Hydrogen in a hard sphere with a cubic field

In atomic units and without spin, H = ½p² − 1/r + 0.003(x⁴ + y⁴ + z⁴ − 3x²y² − 3y²z² − 3z²x²) in the continuum ball r < 4, with ψ = 0 at its wall. Enclose E, the lowest level with L_z ≡ 2 mod 4, odd parity in y and even parity in z. Levels are counted within that sector.

Bounds are rounded outwards (lower ones and floors down, upper ones up). Gaps come from the printed numbers.

Split off U = 0.003(x⁴ + y⁴ + z⁴ − 3x²y² − 3y²z² − 3z²x²), which is at least −0.512 in the ball. The rest separates, and local energies bound its first levels:
level | orbital (m) | at least | with U = −0.512
1 | 3d (2) | 0.6213 | 0.1093
2 | 5g (2) | 1.7299 | 1.2179
3 | 4d (2) | 2.0684 | 1.5564
4 | 7i (2) | 3.1156 | 2.6036

Try f = r²(4 − r)Y(2, 2), where Y(ℓ, m) are normalized spherical harmonics with Condon–Shortley signs, taken real and going as sin mφ.
  (x⁴ + y⁴ + z⁴ − 3x²y² − 3y²z² − 3z²x²)Y(2, 2) = r⁴[−(4/21)Y(2, 2) − (20√3/231)Y(4, 2) + (5√10010/2002)Y(6, 6) + (5√182/462)Y(6, 2)], and ⟨r⁴⟩ = 10752/143.
With ⟨½p²⟩ = 9/8 and ⟨1/r⟩ = 3/8, E ≤ 1.125 − 0.375 − 0.04296503 ≤ 0.7071, and the variance is 0.5471. Temple's bound E ≥ ⟨H⟩ − variance/(ρ − ⟨H⟩) needs a floor ρ under level 2 but above ⟨H⟩, and 1.2179 is one.

To raise it, replace U by sU − 0.512(1 − s), so that every level rises with s. A floor ρ for one level then stays valid at larger s. There, each negative root of (H − ρ)v = μ(H − ρ)²v in a basis gives a floor ρ + 1/μ for one of the levels below (Lehmann). With 100 polynomials, and each s chosen beforehand from their Ritz values:
s | floor used | new floors, from level 1 | seconds, given the matrices
1 | 2.6036 for level 4 | 0.5892, 1.6740, 2.0364 | 0.004
With ρ = 1.6740 as the floor for level 2, the single function f gives about 0.70703 − 0.5471/0.9670, so E ≥ 0.14.

Lehmann's lower bound is Temple's for the best mixture. Here it and Ritz's upper bound use polynomials in r, x, y and z that vanish at the wall, and Δ ≈ 1.08 is the distance to level 2.
degree | functions | Lehmann from 1.2179 | Lehmann from 1.6740 | Ritz | gap/Δ | seconds, given the matrices
3 | 1 | −0.4 | 0.14 | 0.71 | 0.53 | 0.003
4 | 2 | 0.5818 | 0.5861 | 0.5916 | 0.0051 | 0.003
5 | 4 | 0.5833 | 0.5867 | 0.5909 | 0.0039 | 0.003
6 | 6 | 0.5850 | 0.5874 | 0.5906 | 0.0030 | 0.003
7 | 10 | 0.5864 | 0.5879 | 0.5897 | 0.0017 | 0.003
9 | 20 | 0.589258 | 0.5892694 | 0.5892779 | 7.9e-6 | 0.003
11 | 35 | 0.5892724 | 0.5892743 | 0.5892768 | 2.3e-6 | 0.004
13 | 56 | 0.589276543 | 0.5892765482 | 0.5892765542 | 5.6e-9 | 0.005

The best function has ⟨x⁴ + y⁴ + z⁴ − 3x²y² − 3y²z² − 3z²x²⟩ ≈ −11.5 (f has −14.3), and its largest weights are 0.9988 on Y(2, 2), 6.6e-4 on Y(4, 2), 3.6e-4 on Y(6, 6), 1.4e-4 on Y(6, 2) and 4.0e-7 on Y(8, 6) (uncertified).

Scaling the applied field:
factor | steps in s | level 2's floor before | after | lower | upper
0.1 | 0 | 1.6787 | 1.6787 | 0.618363 | 0.618365
0.3 | 1 | 1.5763 | 1.7138 | 0.612237 | 0.612239
0.7 | 1 | 1.3715 | 1.6915 | 0.599409 | 0.599411
1 | 1 | 1.2179 | 1.6740 | 0.589276 | 0.589277
1.3 | 1 | 1.0643 | 1.6561 | 0.578694 | 0.578695